Six strictly correlated electrons in a Gaussian dot with a Gaussian core

In the continuous plane, six electrons have a density ρ that is the sum of a part ∝ exp(−r²), holding 0.5, and a part ∝ exp(−r²/25), holding 5.5. Pairs at distance d repel with w = 1/d. V is the least mean repulsion of any plan, a joint distribution of the 6 positions with density ρ.

Bounds on V and on integrals are rounded outwards (lower ones down, upper ones up), and percentages come from the printed numbers. The tangent's constant term is rounded down.

For a closed-form bound, project each position stereographically to a unit vector X in three dimensions, with r = 3.4 on the equator. Then 1/d = cc′/|X − X′| for c² = 6.8/(11.56 + r²). By its tangent in |X − X′|² near 1.55², 1/|X − X′| is at least 0.6991 + 0.2685 X·X′. The pair sums are squares of Σc and ΣcX less self-terms, and a mean square is at least the squared mean. With ∫ρc ≥ 3.082, ∫ρc² ≤ 1.717 and |∫ρcX| ≥ 0.38, this gives V ≥ ½[0.6991(3.082² − 1.717) + 0.2685(0.38² − 1.717)] ≥ 2.50.

Upper bounds. The mean number N(r) within r is 1, 2, … at r = 1.60, 2.82, 3.89, 5.03, 6.53. Cut ρ into 2400 thin annuli of equal weight, deal them into 400 equally likely configurations, optimize each one's angles and rotate it at random. Placing electrons at N(r) = t, 1 + t, 2 + t, … for 0 < t < 1 gives V ≤ 2.63211, the zigzag t, 2 − t, 2 + t, 4 − t, 4 + t, … gives 2.59860, and annealing the deal gives 2.59482 (3 s).

Lower bounds. Suppose w ≥ g = u(r) + u(r′) + Σ_{l≤L} K_l(r, r′) cos lθ at all radii and mutual angles θ, where each kernel K_l is positive semidefinite. Summed over all pairs and self-pairs, its term is a sum of squared multipole moments, which average at least those of ρ (zero for l > 0). So V ≥ 5∫ρu + ½∬ρρK₀ − ½Σ∫ρK_l(r, r). A semidefinite program finds g in 18 radial splines, and interval arithmetic checks it everywhere, lowering it slightly where needed. Gaps to the best plan are relative to its repulsion:
L | unknowns | V ≥ | gap | time | g at r = r′ = 3.9
0 | 171 | 2.13050 | 18% | 3 s | 0.128
1 | 342 | 2.52119 | 2.8% | 5 s | 0.178 + 0.062 cos θ
2 | 513 | 2.59048 | 0.17% | 5 s | 0.202 + 0.095 cos θ + 0.021 cos 2θ
3 | 684 | 2.59384 | 0.038% | 7 s | 0.211 + 0.108 cos θ + 0.030 cos 2θ + 0.005 cos 3θ
4 | 855 | 2.59386 | 0.037% | 8 s | 0.211 + 0.108 cos θ + 0.030 cos 2θ + 0.005 cos 3θ
Terms of g under 0.0005 in size are left out.

So 2.59386 ≤ V ≤ 2.59482. What follows is uncertified.

The bound's derivative approximates the Kantorovich potential v = δV/δρ; a trap −v would balance the repulsion. The last three columns are averages over the best plan, for an electron at r and for the count within r:
r | N(r) | ρ | v − v(9.1) | r² × outward force | distance to nearest neighbour | count's variance
0.56 | 0.20 | 0.19 | 0.926 | 0.02 | 3.3 | 0.16
1.1 | 0.61 | 0.11 | 0.877 | 0.13 | 3.1 | 0.24
1.8 | 1.15 | 0.068 | 0.785 | 0.46 | 3.1 | 0.21
2.4 | 1.63 | 0.056 | 0.694 | 0.88 | 3.2 | 0.43
3 | 2.16 | 0.049 | 0.602 | 1.35 | 3.4 | 0.38
3.6 | 2.72 | 0.042 | 0.513 | 1.85 | 3.9 | 0.20
4.2 | 3.28 | 0.035 | 0.430 | 2.33 | 4.1 | 0.27
4.8 | 3.81 | 0.028 | 0.355 | 2.72 | 4.4 | 0.47
5.5 | 4.36 | 0.021 | 0.277 | 3.18 | 4.8 | 0.48
6.3 | 4.88 | 0.014 | 0.199 | 3.64 | 5.3 | 0.12
7.4 | 5.38 | 0.0078 | 0.108 | 4.13 | 5.8 | 0.24
9.1 | 5.80 | 0.0026 | 0 | 4.55 | 7.2 | 0.16

How closely the rounded series for g follow w at r = r′ = 3.9:
θ | w | L = 1 | L = 2 | L = 4
15° | 0.982 | 0.238 | 0.312 | 0.345
30° | 0.495 | 0.232 | 0.295 | 0.320
45° | 0.335 | 0.222 | 0.269 | 0.284
60° | 0.256 | 0.209 | 0.239 | 0.245
75° | 0.211 | 0.194 | 0.208 | 0.209
90° | 0.181 | 0.178 | 0.181 | 0.181
105° | 0.162 | 0.162 | 0.159 | 0.161
120° | 0.148 | 0.147 | 0.144 | 0.147
150° | 0.133 | 0.124 | 0.130 | 0.132
180° | 0.128 | 0.116 | 0.128 | 0.128

Each program's dual is a relaxed pair distribution. In any plan 6 + 2⟨Σ_{i<j} cos lθ⟩ is a mean square, but these distributions need to keep it nonnegative only for l ≤ L:
l | L = 1 | L = 2 | L = 4 | plan
1 | 0.6 | 0.2 | 0.1 | 0.03
2 | −18 | 2.2 | 2.6 | 2.7
3 | 19 | −6 | 0.2 | 0.1
4 | 18 | 23 | 15 | 15
5 | −8 | −1.6 | 4 | 1.4
6 | 3 | 7 | 7 | 9

Some of the plan's configurations, as radii and angles from the outermost, with their repulsion before rounding:
10 at 0°, 4.6 at 147°, 4.2 at 233°, 3.4 at 60°, 3.0 at 319°, 0.38 at 166°: repulsion 2.55
9.2 at 0°, 5.2 at 165°, 4.1 at 253°, 3.7 at 78°, 2.4 at 341°, 0.70 at 172°: repulsion 2.57
7.6 at 0°, 5.4 at 141°, 5.2 at 233°, 2.9 at 60°, 2.4 at 312°, 0.96 at 179°: repulsion 2.61
7.4 at 0°, 6.2 at 176°, 4.1 at 266°, 3.8 at 88°, 1.8 at 355°, 1.2 at 179°: repulsion 2.62
6.7 at 0°, 6.7 at 175°, 4.1 at 267°, 3.8 at 87°, 1.5 at 354°, 1.5 at 181°: repulsion 2.63